Sturmian bounds for H₅⁴⁺ as a piece of the face-centred cubic lattice

Nuclei 1–5, each of charge 1, are fixed at (0,0,1), (1,0,0), (1,0,2), (1,2,2) and (2,1,2), in units of 3/√2. An electron in ℝ³, at distances r₁, …, r₅ from them, has H = −½Δ − 1/r₁ − … − 1/r₅ in atomic units. We enclose its ground energy E.

Bounds are rounded outwards (lower ones down, upper ones up), and the ratios Mv/v up for E's lower bound and down for its upper one. Gaps and percentages of −E come from the printed bounds.

The point group C₂ makes the sites within {1,5} and {2,4} equivalent. The table gives the distances Rᵢⱼ, the potential of the other charges Zⱼ, and ⟨H⟩ (rounded up) in each nucleus's own 1s orbital. Distances, overlaps and matrices are shown rounded, but used unrounded.
site | to 1 | to 2 | to 3 | to 4 | to 5 | Σ Zⱼ/Rᵢⱼ | 1s energy
1 | 0 | 3 | 3 | 5.20 | 5.20 | 1.05 | −1.54
2 | 3 | 0 | 4.24 | 6 | 5.20 | 0.928 | −1.42
3 | 3 | 4.24 | 0 | 4.24 | 3 | 1.14 | −1.63
Site 3 gives E ≤ −1.63, and merging all 5 units of charge gives E ≥ −12.5.

In the inner product of −½Δ + k²/2, k/rᵢ = Σₙ Pᵢₙ/n, where Pᵢₙ projects on the n² Sturmians of shell n about site i (hydrogen orbitals, all with exponent k). So H ≥ −k²/2 exactly when K = Σ ZᵢPᵢₙ/n is at most k (Birman–Schwinger). Past shell N, replacing 1/n by 1/(N+1) raises K and gives a lower bound on E, while replacing it by 0 gives an upper bound. As Σₙ Pᵢₙ = 1, either leaves a finite matrix.

For N = 1, K ≤ 2.5 + ½Σ ZᵢPᵢ₁, and that sum's nonzero eigenvalues are those of Mᵢⱼ = S(Rᵢⱼ)Zⱼ, with the overlap S(R) = (1+kR)e^(−kR). For a positive v, the top one lies between the least and greatest (Mv)ᵢ/vᵢ (Collatz–Wielandt). At k = 3.05, S(3) = 0.0011 and the rest are under 0.0005. With v = 1 the greatest ratio is 1.003. So K ≤ 2.5 + 1.003/2 ≤ 3.05, and E ≥ −4.65125.
For the upper bound, K ≥ Σ ZᵢPᵢ₁. At k = 1.22, S(3) = 0.120, S(4.24) = 0.035, S(5.20) = 0.013 and S(6) = 0.0055. Here are M, with its columns summed over equivalent sites, and a v:
M | 1,5 | 2,4 | 3 | v | Mv/v
1 | 1.013 | 0.133 | 0.120 | 3 | 1.221
2 | 0.133 | 1.006 | 0.035 | 2 | 1.257
3 | 0.240 | 0.070 | 1 | 3 | 1.286
So K reaches 1.221 ≥ 1.22, and E ≤ −0.7442.

More shells, with k tuned, give these bounds in interval arithmetic. Only functions invariant under C₂ are needed, as the ground state is positive.
N | functions | tail 5/(N+1) | lower | upper | gap/(−E) | time
1 | 3 | 5/2 | −4.51 | −0.76 | 216% | 20 ms
2 | 13 | 5/3 | −2.75 | −1.01 | 100% | 30 ms
3 | 36 | 5/4 | −2.10 | −1.30 | 46% | 30 ms
4 | 76 | 1 | −1.87 | −1.52 | 20% | 40 ms
6 | 229 | 5/7 | −1.773 | −1.702 | 4.1% | 0.1 s
8 | 512 | 5/9 | −1.756 | −1.726 | 1.7% | 0.2 s
12 | 1628 | 5/13 | −1.7478 | −1.7387 | 0.52% | 2.7 s
From N = 8 to 12 the gap falls like N^−2.9. The upper bound passes site 3's −1.63 by N = 6. An uncertified Ritz calculation in 251 Gaussians gives −1.7443.

A cut only misprices the weight beyond it. Here, uncertified, are the N = 12 trial state's weights ⟨Pᵢₙ⟩ in percent, the Gaussians' ⟨1/rᵢ⟩ = −∂E/∂Zᵢ, and the same derivative of the N = 2 lower bound.
site | n=1 | 2 | 3 | 4 | 5 | 6 | 7 | n>7 | ⟨1/rᵢ⟩ | at N=2
1 | 13.0 | 15.2 | 21.2 | 22.9 | 14.5 | 5.7 | 2.6 | 4.9 | 0.441 | 1.13
2 | 2.7 | 5.6 | 14.2 | 24.9 | 25.0 | 14.5 | 4.8 | 8.3 | 0.291 | 0.896
3 | 37.0 | 26.5 | 17.9 | 11.2 | 4.0 | 1.1 | 0.6 | 1.7 | 0.700 | 1.28
So ⟨−½Δ⟩ ≈ −1.744 + 2×0.441 + 2×0.291 + 0.700 ≈ 0.42. Cutting only some sites from 8 shells to 2 drops the lower bound from −1.756 to −2.142 for {2,4} (22% of −E), −1.988 for {1,5} (13%) and −1.808 for {3} (3.0%).

Changing the charge of {3}, at N = 8:
charge | E
0.25 | [−1.418, −1.385]
0.5 | [−1.509, −1.477]
0.75 | [−1.613, −1.584]
1 | [−1.756, −1.726]
1.25 | [−1.991, −1.932]
1.5 | [−2.34, −2.21]
E is concave in it, with slope −⟨1/r₃⟩. So the chords from 1 to 0.75 and 1.25 prove 0.45 ≤ ⟨1/r₃⟩ ≤ 1.06.